Temple and Schur bounds for Fe₅ as a triangular bipyramid

Sites 1, 2, 3 are Fe³⁺ (s = 5/2); sites 4, 5 are Fe²⁺ (s = 2). H = Σ J Sᵢ·Sⱼ over 9 bonds (model values, cm⁻¹):
J = 60 on 1–2
J = 50 on 1–3, 2–3
J = 11 on 3–5
J = 10 on 1–4, 1–5, 2–4, 2–5
J = 8 on 3–4
Bound E(S), the lowest energy of total spin S, and find the ground state's spin.

Bounds are rounded outwards (lower ones down, upper ones up), and the squared elements w and the terms of Schur's sum are rounded up. Errors and differences come from the printed numbers.

With S(…) summing spins, H is H₀ = 60 S₁·S₂ + 50 S(1,2)·S₃ + 10 S(1,2,3)·S(4,5) plus V = −2 S₃·S₄ + S₃·S₅. If S(1,2), S(1,2,3) and S(4,5) have spins a, b and c, H₀ has Kambe's levels ε = 5 a(a+1) + 20 b(b+1) − 5 c(c+1) + 5 S(S+1) − 743.75. Piece by piece,
  −2 S₃·S₄ ≥ −2×(5/2)×2 = −10
  S₃·S₅ ≥ −2×(5/2 + 1) = −7
So V ≥ −10 − 7 = −17.

By Weyl, a sector's nth level is at least its nth ε − 17; ρ is this bound for n = 2. Its first Kambe state has ⟨H⟩ = η ≥ E, where each bond of V adds J × projection factors × the dot product of the groups it joins. V's squared elements w to other states follow from 6j symbols, and only nonzero ones are listed. Temple gives E ≥ η − Σw/(ρ − η) if η < ρ. The Schur complement gives E ≥ L if L < ρ and Σ w/(ε − 17 − L) ≤ η − L.

S = 7/2, 95 multiplets: (a, b, c) = (2, 1/2, 4) at ε = −720, (3, 1/2, 4) at −690, (2, 1/2, 3) at −680, (1, 3/2, 4) at −680, …
  η = −720 − 2×(7/3)×(1/2)×(−5/2) + 1×(7/3)×(1/2)×(−5/2) = −8605/12, between −717.0834 and −717.0833, and ρ = −707.
  To (2, 1/2, 3) at −680: w = (−2 − 1)²×49/16 < 27.57
  To (2, 3/2, 4) at −660: w = (−2 + 1)²×245/36 < 6.806
  To (2, 3/2, 3) at −620: w = (−2 − 1)²×7/12 = 5.25
  Temple: E ≥ −717.0834 − 39.626/10.0833 ≥ −721.014.
  Schur: L = −718.589 works, as 27.57/21.589 + 6.806/41.589 + 5.25/81.589 ≤ 1.2771 + 0.1637 + 0.0644 = 1.5052 ≤ 1.5056.

S = 5/2, 90 multiplets: (a, b, c) = (2, 1/2, 3) at ε = −715, (1, 3/2, 4) at −715, (2, 3/2, 4) at −695, (2, 1/2, 2) at −685, …
  η = −715 − 2×(7/3)×(1/2)×(−2) + 1×(7/3)×(1/2)×(−2) = −2138/3, between −712.6667 and −712.6666. The lowest ε is degenerate, so Weyl's E ≥ −732 stands.

S = 3/2, 70 multiplets: (a, b, c) = (2, 1/2, 2) at ε = −710, (1, 3/2, 3) at −700, (2, 1/2, 1) at −690, (3, 1/2, 2) at −680, …
  η = −710 − 2×(7/3)×(1/2)×(−3/2) + 1×(7/3)×(1/2)×(−3/2) = −708.25, and ρ = −717.
  To (2, 1/2, 1) at −690: w = (−2 − 1)²×343/48 < 64.32
  To (2, 3/2, 3) at −680: w = (−2 − 1)²×28/5 = 50.4
  To (2, 3/2, 2) at −650: w = (−2 + 1)²×7/4 = 1.75
  To (2, 3/2, 1) at −630: w = (−2 − 1)²×49/60 = 7.35
  Temple fails, as η ≥ ρ.
  Schur: L = −717.195 works, as 64.32/10.195 + 50.4/20.195 + 1.75/50.195 + 7.35/70.195 ≤ 6.309 + 2.4957 + 0.0349 + 0.1048 = 8.9444 ≤ 8.945.

S = 1/2, 38 multiplets: (a, b, c) = (2, 1/2, 1) at ε = −705, (2, 1/2, 0) at −695, (1, 3/2, 2) at −685, (3, 1/2, 1) at −675, …
  η = −705 − 2×(7/3)×(1/2)×(−1) + 1×(7/3)×(1/2)×(−1) = −4223/6, between −703.8334 and −703.8333, and ρ = −712.
  To (2, 1/2, 0) at −695: w = (−2 − 1)²×49/6 = 73.5
  To (2, 3/2, 2) at −665: w = (−2 − 1)²×49/6 = 73.5
  To (2, 3/2, 1) at −645: w = (−2 + 1)²×7/18 < 0.3889
  Temple fails, as η ≥ ρ.
  Schur: L = −718.043 works, as 73.5/6.043 + 73.5/36.043 + 0.3889/56.043 ≤ 12.1629 + 2.0393 + 0.007 = 14.2092 ≤ 14.2096.

Diagonalization certifies −718.04299 ≤ E(7/2) ≤ −718.04298. Errors from that upper end, relative to η − E ≈ −717.0833 + 718.04298 = 0.95968, with Schur and Ritz keeping the lowest Kambe states exactly:
  Weyl: ≥ −737 (1975%)
  Temple: ≥ −721.014 (310%)
  1 to 2 states: ≥ −718.589 (57%), ≤ −717.0833 (100%)
  4 states: ≥ −718.130 (9.1%), ≤ −717.846 (21%)
  5 states: ≥ −718.0490 (0.63%), ≤ −718.004 (4.1%)
  9 states: ≥ −718.0441 (0.12%), ≤ −718.0353 (0.80%)
  17 states: ≥ −718.04301 (<0.01%), ≤ −718.04283 (0.016%)
With the true second level, about −692.62, in place of ρ, Temple's formula would give −717.0833 − 39.626/24.4633 ≈ −718.703, an error of 69%.

For other spins Weyl gives E(9/2) ≥ −692 from (2, 1/2, 4), E(11/2) ≥ −597 from (1, 3/2, 4), E(13/2) ≥ −442 from (0, 5/2, 4), and no less for the rest. That leaves S = 1/2, 5/2 and 7/2 open. With every sector diagonalized, E(7/2) ≤ −718.04298 and any other spin has E ≥ −715.7552, so 7/2 is lowest, by at least 2.28778 cm⁻¹.